An electron in a tetragonal nanocrystal with 18 facets

In nm, the crystal is cut out by x ≤ 5, z ≤ 7, x + y ≤ 6 and x + y + z ≤ 10, with their images under all sign changes and the exchange of x and y. Bound the lowest eigenvalue λ of the continuum −∇² with hard walls, and the confinement energy 38.1λ/m meV for an effective mass of m = 0.2 electron masses.

Bounds are rounded outwards (lower ones down, upper ones up). Gaps, percentages and energies in meV come from the printed bounds.

facet | copies | corners | area | distance from (0, 0, 0) | copies×area/distance
x = 5 | 4 | (5, −1, −4), (5, 0, −5), (5, 1, −4), (5, 1, 4), (5, 0, 5), (5, −1, 4) | 18 | 5 | 72/5
z = 7 | 2 | (0, −3, 7), (3, 0, 7), (0, 3, 7), (−3, 0, 7) | 18 | 7 | 36/7
x + y = 6 | 4 | (5, 1, −4), (1, 5, −4), (1, 5, 4), (5, 1, 4) | 32√2 | 3√2 | 128/3
x + y + z = 10 | 8 | (5, 0, 5), (5, 1, 4), (1, 5, 4), (0, 5, 5), (0, 3, 7), (3, 0, 7) | 25√3/2 | 10√3/3 | 30

The volume is 120 + 84 + 256 + 1000/3 = 2380/3, and a ball of that volume has a lower level (Faber–Krahn), so λ ≥ 0.2992. A trial state that is constant on scaled copies of the surface gives λ ≤ π²Σ(area/distance)/(3×volume) ≈ π²×92.210/(3×793.33), at most 0.3824.

The section at height z or −z has the area S = 68 for 0 ≤ z ≤ 4, 100 − 2z² for 4 ≤ z ≤ 5 and 200 − 40z + 2z² for 5 ≤ z ≤ 7. By Faber–Krahn in the plane it costs at least V = (2.4048255…)²π/S, so the lowest level of −f″ + Vf is a lower bound. With each slab's least V, integrate −f″ + Vf = 0.323f downwards from f(7) = 0:

down to z | largest S | V ≥ | −f′/f
6.8 | 20.48 | 0.887 | 5.04
6.4 | 25.92 | 0.700 | 1.74
6 | 32.00 | 0.567 | 1.09
5.6 | 38.72 | 0.469 | 0.801
5.2 | 46.08 | 0.394 | 0.629
4.8 | 53.92 | 0.336 | 0.507
4.4 | 61.28 | 0.296 | 0.412
4 | 68.00 | 0.267 | 0.334
3.6 | 68.00 | 0.267 | 0.275
3.2 | 68.00 | 0.267 | 0.227
2.8 | 68.00 | 0.267 | 0.188
2.4 | 68.00 | 0.267 | 0.154
2 | 68.00 | 0.267 | 0.124
1.6 | 68.00 | 0.267 | 0.096
1.2 | 68.00 | 0.267 | 0.071
0.8 | 68.00 | 0.267 | 0.047
0.4 | 68.00 | 0.267 | 0.024
0 | 68.00 | 0.267 | 0.0020

With no node and f still growing at the middle, λ ≥ 0.323. Among states even under x → −x, y → −y and z → −z, Liu's Crouzeix–Raviart bound (10416 faces) puts the first two levels above 0.324 and 0.726. Given the second, Lehmann–Goerisch turns each Ritz upper bound into a lower one, here with polynomials on 81 tetrahedra:

degree | functions | lower | upper | gap/upper | time
2 | 116 | 0.3394 | 0.3459 | 1.9% | 20 ms
3 | 381 | 0.34224 | 0.34257 | 0.096% | 50 ms
4 | 892 | 0.342371 | 0.342448 | 0.022% | 0.1 s
6 | 2976 | 0.342407 | 0.342420 | 0.0038% | 0.5 s

With 0.342407 ≤ λ ≤ 0.342420, the energy is 65.2285 to 65.2311 meV, of which Faber–Krahn proves 87% and the slices 94%. The lowest level that is odd under x → −x lies in [0.77339, 0.77376], by the same method, so it is 82.099 to 82.173 meV higher. The lowest level that is odd under z → −z lies in [0.52931, 0.52950], by the same method, so it is 35.602 to 35.642 meV higher.